Weighted cluster bounds for the Hubbard model on the trimerized chain at n = 5/6

Spin-½ electrons move on an infinite one-dimensional lattice with sites A, B and C in each cell. Each cell's bonds, with the far end's cell offset in brackets, are of two types:
  α (in trimers): A–B, B–C, with t = 1
  β (between trimers): C–A(1), with t = 0.5
Each site has two bonds.

  H = −Σ_bonds t T_ij + Σ_sites U d_i,

with T_ij = Σ_σ (c†_iσ c_jσ + h.c.), n_i = n_i↑ + n_i↓ and d_i = n_i↑ n_i↓. Here U = 12. There are n = 5/6 electrons per site, or 5/2 per cell, and e is the ground-state energy per site. How well do clusters of 2 to 7 sites, and stars, bound e from below?

Bounds are rounded outwards (lower ones down, upper ones up), and levels are rounded down unless marked “about”. Unless stated otherwise, gaps and percentages come from the printed numbers.

Single bonds. Sharing each site's terms equally among its bonds writes H − μ Σ n_i, with μ = 0.8, as a sum of two-site operators h.
  α, 2 per cell (1 = A, 2 = B): h = −T_12 + 6(d_1 + d_2) − 0.4(n_1 + n_2). Its covalent and even ionic singlets form [[−0.8, −2], [−2, 5.2]]. With N = 0 to 4 electrons the lowest levels are 0, −1.4, 2.2 − √13 ≥ −1.4056, 3.8 and 10.4.
  β, 1 per cell (1 = C, 2 = A): h = −0.5 T_12 + 6(d_1 + d_2) − 0.4(n_1 + n_2). Its covalent and even ionic singlets form [[−0.8, −1], [−1, 5.2]]. The levels are 0, −0.9, 2.2 − √10 ≥ −0.9623, 4.3 and 10.4.
A cell has ⟨Σ n_i⟩ = 2.5, so e ≥ [2 × (−1.4056) − 0.9623 + 0.8 × 2.5]/3 ≥ −0.5912.

Stars. Give each site its own terms, with μ = 1.5, and half of each of its bonds. Its neighbours then enter through a single orbital 2, with hopping ½√(Σt²).
  A and C: Σt² = 1² + 0.5², so h = −√0.3125 T_12 + 12 d_1 − 1.5 n_1, with lowest levels 0, −0.75 − 0.25√14 ≥ −1.6855, −1.8884, 3.75 − 0.25√446 ≥ −1.5297 and 9 for N = 0 to 4.
  B: Σt² = 2 × 1², so h = −√0.5 T_12 + 12 d_1 − 1.5 n_1, with lowest levels 0, −0.75 − 0.25√17 ≥ −1.7808, −2.0728, 3.75 − 0.25√449 ≥ −1.5475 and 9 for N = 0 to 4.
So e ≥ [2 × (−1.8884) − 2.0728 + 1.5 × 2.5]/3 ≥ −0.6999.

Upper bounds come from trial states. Uncorrelated sites, filled at random so as to minimize just the on-site terms, have energy 0. A Hartree–Fock state in a quadrupled cell (local spins up to 0.49, a net spin of 0.09 per site, densities that differ by up to 0.48 on equivalent sites) gives e ≤ −0.3056. Matrix-product states of bond dimension 16, 40 and 100 give e ≤ −0.4050, −0.4067 and −0.4070. A gap is the distance from a lower bound to −0.4070, relative to the energy 0.4070 gained over the uncorrelated sites.

Anderson's clusters. Averaging a ground state over the lattice's symmetries keeps its energy and gives equivalent terms equal means. The equivalent sites are A ~ C. So if a cluster operator h has the same total coefficient, for each type of term, as one cell of H − μ Σ n_i, then 3e − 2.5μ = ⟨h⟩, which is at least the lowest level λ of h over all sectors of particle number and Sᶻ. Each bound has its own best μ, and a cluster's means refer to a mixture of the lowest states of h with the right density. The table gives the lower bound on e when each total is shared equally, and when the shares are optimized. Sites are named by position, so B1 is site B of cell 1.
row | sites | bonds | largest sector | equal weights | optimized | gap | seconds
(a) | B0 C0 A1 | 1α 1β | 9 | −0.5761 | −0.5138 | 26% | <0.1
(b) | B0 C0 A1 B1 | 2α 1β | 36 | −0.4843 | −0.4843 | 19% | <0.1
(c) | A0 B0 C0 A1 B1 | 3α 1β | 100 | −0.4663 | −0.4370 | 7.4% | 0.2
(d) | A0 B0 C0 A1 B1 C1 | 4α 1β | 400 | −0.4481 | −0.4276 | 5.1% | 0.2
(e) | B0 C0 A1 B1 C1 A2 B2 | 4α 2β | 1225 | −0.4699 | −0.4265 | 4.8% | 1
With equal weights (e) loses to some smaller cluster. Optimized, (c) with 5 sites beats every equal-weight row.

Number the sites as listed, from 1. Row (a) has bonds α 12, β 23. Its optimized weights, at μ = 1.07, round to
  h = −2 T_12 − 0.5 T_23 + 21.61 d_2 + 2.39 d_3 + 12 d_1 − 1.67 n_2 − 0.47 n_3 − 1.07 n_1.
With 0, 1, 2, … electrons the lowest levels are about 0.00, −3.44, −4.215, −4.218, −2.26, 9.20, 29.58. The proved minimum gives e ≥ [−4.2177 + 1.07 × 2.5]/3 ≥ −0.5143. A separate certificate, not shown, has less rounded coefficients, and its own minimum over all particle numbers gives −0.5138.

Row (c) has bonds α 12 23 45, β 34. Its optimized weights, at μ = 1.4, round to
  h = −0.77 T_12 − 1.09 T_23 − 0.14 T_45 − 0.5 T_34 + 6.92 d_1 + 12.52 d_3 + 4.56 d_4 + 11.36 d_2 + 0.64 d_5 − 0.78 n_1 − 1.45 n_3 − 0.57 n_4 − 1.28 n_2 − 0.12 n_5.
The levels are about 0.00, −2.67, −4.08, −4.65, −4.811, −4.808, −4.27, −0.22, 5.88, 15.77, 27.60. The proved minimum gives e ≥ [−4.8113 + 1.4 × 2.5]/3 = −0.4371. A separate certificate with less rounded coefficients gives −0.4370.

Row (d) has bonds α 12 23 45 56, β 34. Its optimized weights, at μ = 1.17, round to
  h = −0.8(T_12 + T_56)/2 − 1.2(T_23 + T_45)/2 − 0.5 T_34 + 7.08(d_1 + d_6)/2 + 16.92(d_3 + d_4)/2 + 12(d_2 + d_5)/2 − 0.54(n_1 + n_6)/2 − 1.8(n_3 + n_4)/2 − 1.17(n_2 + n_5)/2.
The levels are about 0.00, −1.74, −3.01, −3.73, −4.180, −4.208, −4.08, −0.80, 2.46, 7.90, 13.42, 20.79, 28.98. The proved minimum gives e ≥ [−4.2076 + 1.17 × 2.5]/3 ≥ −0.4276.

Row (e) has bonds α 12 34 45 67, β 23 56. In its certificate, at μ = 1.23, h is the sum over rows of the coefficient times the average of the operators.
operators | equal share | mean at equal shares (uncertified) | optimized coefficient, rounded
T_ij on α bonds, total −2:
  T_12, T_67 | 1/2 | 0.80 | −0.15
  T_34, T_45 | 1/2 | 0.91 | −1.85
d_i on A and C, total 24:
  d_2, d_6 | 1/2 | 0.01 | 4.18
  d_3, d_5 | 1/2 | 0.01 | 19.82
d_i on B, total 12:
  d_1, d_7 | 2/3 | 0.02 | 0.84
  d_4 | 1/3 | 0.03 | 11.16
n_i on A and C, total −2.46:
  n_2, n_6 | 1/2 | 0.90 | −0.41
  n_3, n_5 | 1/2 | 0.75 | −2.05
n_i on B, total −1.23:
  n_1, n_7 | 2/3 | 0.94 | −0.02
  n_4 | 1/3 | 0.69 | −1.21
The terms that leave no choice add −0.5(T_23 + T_56)/2.
The levels are about 0.00, −2.44, −3.77, −4.11, −4.323, −4.355, −4.354, −4.27, −3.85, −3.42, −1.53, 0.41, 8.58, 17.79, 28.62. The proved minimum gives e ≥ [−4.3549 + 1.23 × 2.5]/3 ≥ −0.4267. A separate certificate with less rounded coefficients gives −0.4265. Equal weights let ⟨n_1⟩ exceed ⟨n_4⟩ by 0.25, and the optimum brings both to about 0.83.

Reweighting (e) gains 0.0434, or 69% of its gap at equal weights. By the unrounded bounds of separate runs, reweighting only n_i gives 33% of that gain, only d_i gives 7% and only T_ij gives 4%. Reweighting all but n_i gives 16%, all but d_i gives 35% and all but T_ij gives 41%.

The gap 0.0195 of (e) splits among the terms of H by the difference of their uncertified means:
term | coefficient per site | mean in the bound | in the best trial state | part of the gap
T_ij on α bonds | −2/3 | 0.71922 | 0.69834 | 0.0139
T_ij on β bonds | −1/6 | 0.50529 | 0.42649 | 0.0131
d_i on A and C | 8 | 0.00906 | 0.00847 | −0.0047
d_i on B | 4 | 0.01618 | 0.01547 | −0.0028

Result: −0.4265 ≤ e ≤ −0.4070, a gap of 4.8%. The lower bound comes from the separate certificate for row (e). The best mean-field energy found, −0.3056, is too high by 0.1014 to 0.1209.